SU(4) electrons at fillings 2/5, 3/5 and 3/2 of a Landau level that is 90% n = 1 and 10% n = 0, between two metal gates

Electrons with four degenerate flavours on the infinite plane are confined to a Landau level that is 90% n = 1 and 10% n = 0, with ν particles per flux quantum. Lengths are in magnetic lengths ℓ, and energies in e²/ℓ. Metal planes lie at distance 3 on both sides. The pair potential is v(r) = Σⱼ (−1)ʲ/√(r² + 36j²), summed over all integers j, with transform v̂(k) = 2π tanh(3k)/k. The level's form factor is F = 1 − (9/20)x, with x = k². We bound ε, the least interaction energy per particle less the uniform mean field, over all flavour states, in this projected model.

Bounds are rounded outwards: lower ones and their terms down, and upper ones (the trial states' energies) up. Gaps and percentages come from the printed numbers.

The guiding centres Rⱼ have a structure factor s = ⟨|Σⱼ exp(ik·Rⱼ)|²⟩/N ≥ 0, averaged over angles and without the mean density's peak. Write x = k² and [f] = ∫s f exp(−x/2) dx. A particle has on average aₘ = 2ν − 2(−1)ᵐ + [Lₘ] ≥ 0 partners of relative angular momentum m, with Laguerre's Lₘ(x). Swapping a pair's flavours gives −(−1)ᵐ, so the SU(4) generators' structure factor, also nonnegative, has moments [Lₘ]′ = 15/2 − (5/4)aₘ for even m and −15/2 + (3/4)aₘ for odd m. With U = (1 − (9/20)x)² v̂/(4π), ε = ε₀ + [U]/2, where ε₀ = −½∫U exp(−x/2) dx = −0.33766, rounded down. Since s ≥ 0, any W ≤ U has [W] ≤ [U], and any Y ≥ 0 has [Y] ≥ 0. A certificate is a W whose moment the constraints bound from below. Interval arithmetic proves each inequality for all x > 0.

ν = 2/5.
W = 0.0632L₀ + 0.0702L₂ + 0.0067L₃ = 0.1401 − 0.1605x + 0.0903x²/2 − 0.0067x³/6 ≤ U

x | 0.5 | 1 | 2 | 2.8 | 4 | 7 | 10.9 | 15
U | 0.4127 | 0.1505 | 0.0035 | 0.0202 | 0.1600 | 0.8736 | 2.309 | 4.268
W | 0.0710 | 0.0236 | −0.0092 | 0.0202 | 0.1490 | 0.8459 | 2.309 | 4.123

So [W] = 0.2534 − 0.2802ν + 0.0632a₀ + 0.0702a₂ + 0.0067a₃, and ε ≥ −0.33766 + 0.07066 = −0.26700.

ν = 3/5.
W = 0.062L₀ + 0.068L₂ + 0.006L₃ = 0.136 − 0.154x + 0.086x²/2 − 0.006x³/6 ≤ U

x | 0.5 | 1 | 2 | 2.7 | 4 | 7 | 13.1
U | 0.4127 | 0.1505 | 0.0035 | 0.0141 | 0.1600 | 0.8736 | 3.310
W | 0.0696 | 0.0240 | −0.0080 | 0.0140 | 0.1440 | 0.8220 | 3.250

So [W] = 0.248 − 0.272ν + 0.062a₀ + 0.068a₂ + 0.006a₃, and ε ≥ −0.33766 + 0.04240 = −0.29526.

ν = 3/2. No short certificate was found that gains much.

Upper bounds come from Hartree–Fock states with full flavours and one partly filled. Uniform occupation f of a flavour gives its particles fε₀.

State | ν = 2/5 | ν = 3/5 | ν = 3/2
uniform occupation | −0.1350 | −0.2025 | −0.2813
stripes | −0.2192 (period 4.7) | −0.2587 (period 4.7) | −0.3051 (period 4.7)
triangular Wigner crystal | −0.2265 | −0.2635 (of holes) | −0.3049
triangular crystal of 2-particle bubbles | −0.2228 | −0.2611 (of holes) | −0.3061
triangular crystal of 3-particle bubbles | −0.1997 | −0.2457 (of holes) | −0.3031

Optimized lower bounds follow, first from the pair constraints up to a given m, and last with one group of them left out.

Constraints | ν = 2/5 | ν = 3/5 | ν = 3/2 | Time
s ≥ 0 alone | −0.3377 | −0.3377 | −0.3377 | –
m ≤ 1 | −0.3377 | −0.3377 | −0.3377 | 0.03 s
m ≤ 3 | −0.2670 | −0.2946 | −0.3377 | 0.03 s
m ≤ 5 | −0.2670 | −0.2946 | −0.3377 | 0.04 s
m ≤ 7 | −0.2668 | −0.2945 | −0.3377 | 0.06 s
m ≤ 11 | −0.2665 | −0.2944 | −0.3377 | 0.1 s
m ≤ 15 | −0.2664 | −0.2944 | −0.3377 | 0.1 s
m ≤ 19 | −0.2664 | −0.2944 | −0.3377 | 0.2 s
m ≤ 18 without aₘ ≥ 0 | −0.3377 | −0.3377 | −0.3377 | –
m ≤ 19 without the flavour channel | −0.2664 | −0.2944 | −0.3377 | –

With gaps relative to the best trial energy:
At ν = 2/5, −0.2664 ≤ ε ≤ −0.2265 (18%); at maximal polarization, the pair constraints of the one partly filled flavour give ε ≥ −0.2634.
At ν = 3/5, −0.2944 ≤ ε ≤ −0.2635 (12%); at maximal polarization, the pair constraints of the one partly filled flavour give ε ≥ −0.2882.
At ν = 3/2, −0.3377 ≤ ε ≤ −0.3061 (10%); at maximal polarization, the pair constraints of the one partly filled flavour give ε ≥ −0.3171.

The first amplitudes at the relaxations' optima are uncertified, and 0 means under 0.0005. They're left out for ν = 3/2.

m | 0 | 1 | 2 | 3 | 4 | 5 | 6 | 7
pseudopotential Vₘ | 0.416 | 0.244 | 0.245 | 0.131 | 0.0893 | 0.0656 | 0.0502 | 0.0395
ν = 2/5: aₘ with pair constraints | 0 | 0.26 | 0 | 0 | 2.75 | 3.59 | 0 | 0
in the best trial state | 0 | 0.59 | 0 | 2.01 | 0 | 2.12 | 0 | 1.28
ν = 3/5: aₘ with pair constraints | 0 | 1.62 | 0 | 0 | 4.88 | 1.38 | 0 | 0
in the best trial state | 0 | 1.72 | 0 | 2.67 | 0 | 2.74 | 0 | 2.19